Three electrons in a tilted box with a barrier, in one dimension

Three electrons (ħ = m = 1) move in the continuum between hard walls at x = ±8, in the potential v(x) = 0.1x + χ[0.5, 1.5], where χ is 1 on its interval and 0 elsewhere. They have the softened Coulomb repulsion w(r) = 1/√(r² + 0.0625). E is the lowest doublet, and E′ the lowest quartet.

Bounds, including those on w, one-electron levels and Onsager's cost, are rounded outwards (lower ones down, upper ones up). Gaps come from the printed numbers.

The lowest one-electron levels are:
orbital | free wavenumber | energy to first order in v | certified at least
1 | (1/16)π | 0.019 + 0.120 | −0.401
2 | (1/8)π | 0.077 + 0.019 | −0.096
3 | (3/16)π | 0.173 + 0.085 | 0.205
4 | (1/4)π | 0.308 + 0.062 | 0.465
5 | (5/16)π | 0.482 + 0.042 | 0.604
Dropping w gives E ≥ −2 × 0.401 − 0.096 = −0.898, and w ≥ w(16) ≥ 0.062 for each of three pairs raises that to −0.712.

Onsager: w is positive definite, so the three electrons with countercharges 0.5, 0.4 and 0.1 at −6.25, −2.75 and 3.5 have energy ≥ 0, self-terms included. In place of their repulsion, v gains 0.5w(|x + 6.25|) + 0.4w(|x + 2.75|) + 0.1w(|x − 3.5|), at a cost of ½(3 + 0.5² + 0.4² + 0.1²)w(0) + 0.2w(3.5) + 0.04w(6.25) + 0.05w(9.75) ≤ 6.909. The new levels give E ≥ 2 × 0.409 + 0.542 − 6.909 = −5.549, worse than dropping w.

A preliminary trial state gives E ≤ 0.6. Bazley's inequality w ≥ P[P(w + c)⁻¹P]⁻¹P − c holds for any projection P and shift c > 0. If P keeps the orbital products with energy under the cutoff 0.6 + 3c, all others stay at or above 0.6, and a finite matrix gives the bound. Projected singly, the pairs in the orbitals (1,1,2), even or odd under exchange, would trade means for harmonic means:
pair | number | ⟨w⟩ | 1/⟨1/(w + 0.02)⟩ − 0.02
(1,1) even | 1 | 1.286 | 0.736
(1,2) odd | 1.5 | 0.736 − 0.334 ≈ 0.402 | 0.325
(1,2) even | 0.5 | 0.736 + 0.334 ≈ 1.070 | 0.517
First order is about −0.898 + 1.286 + 1.5 × 0.402 + 0.5 × 1.070 ≈ 1.526. The cutoff 0.66 keeps 33 doublets and gives 0.582. The best trial state's main configurations in the first eight orbitals have these uncertified weights.
orbitals | energy | in that matrix's lowest state | in the best trial state
(1,1,4) | −2 × 0.401 + 0.465 = −0.337 | 0.4326 | 0.3679
(1,2,4) | −0.401 − 0.096 + 0.465 = −0.032 | 0.2039 | 0.2438
(2,2,4) | −2 × 0.096 + 0.465 = 0.273 | 0.1165 | 0.1371
(1,3,4) | −0.401 + 0.205 + 0.465 = 0.269 | 0.0727 | 0.0946
(1,1,3) | −2 × 0.401 + 0.205 = −0.597 | 0.0579 | 0.0324
(1,1,5) | −2 × 0.401 + 0.604 = −0.198 | 0.0152 | 0.0168
(1,2,5) | −0.401 − 0.096 + 0.604 = 0.107 | 0.0114 | 0.0159
all others | – | 0.0898 | 0.0915

Rayleigh–Ritz gives upper bounds, and gaps are relative to w's effect, 1.49.
c | cutoff | states | lower | upper | gap | time
0.02 | 0.66 | 33 | 0.582 | 0.614 | 2.1% | 30 ms
0.3 | 1.5 | 86 | 0.5906 | 0.5984 | 0.52% | 30 ms
1 | 3.6 | 351 | 0.5938 | 0.5967 | 0.19% | 80 ms
2 | 6.6 | 934 | 0.5949 | 0.5962 | 0.087% | 0.40 s
So 0.5949 ≤ E ≤ 0.5962. The trial state has ⟨Σw⟩ ≈ 0.665 and largest natural occupations 1.431, 1.000, 0.530, 0.033.

The same method encloses the other state.
state | bound without w | main orbitals and weight | lower | upper | minus E
lowest quartet | −0.292 | (1,2,4), 83% | 0.61435 | 0.61455 | [0.01815, 0.01965]

Other repulsions give:
w | E | E′ − E
0.1/√(r² + 0.0625) | [−0.6655, −0.6641] | [0.49239, 0.49386]
0.25/√(r² + 0.0625) | [−0.3622, −0.3546] | [0.354373, 0.362191]
0.5/√(r² + 0.0625) | [0.060, 0.073] | [0.18926, 0.20267]
1.5/√(r² + 0.0625) | [0.90392, 0.90439] | [0.00544, 0.00621]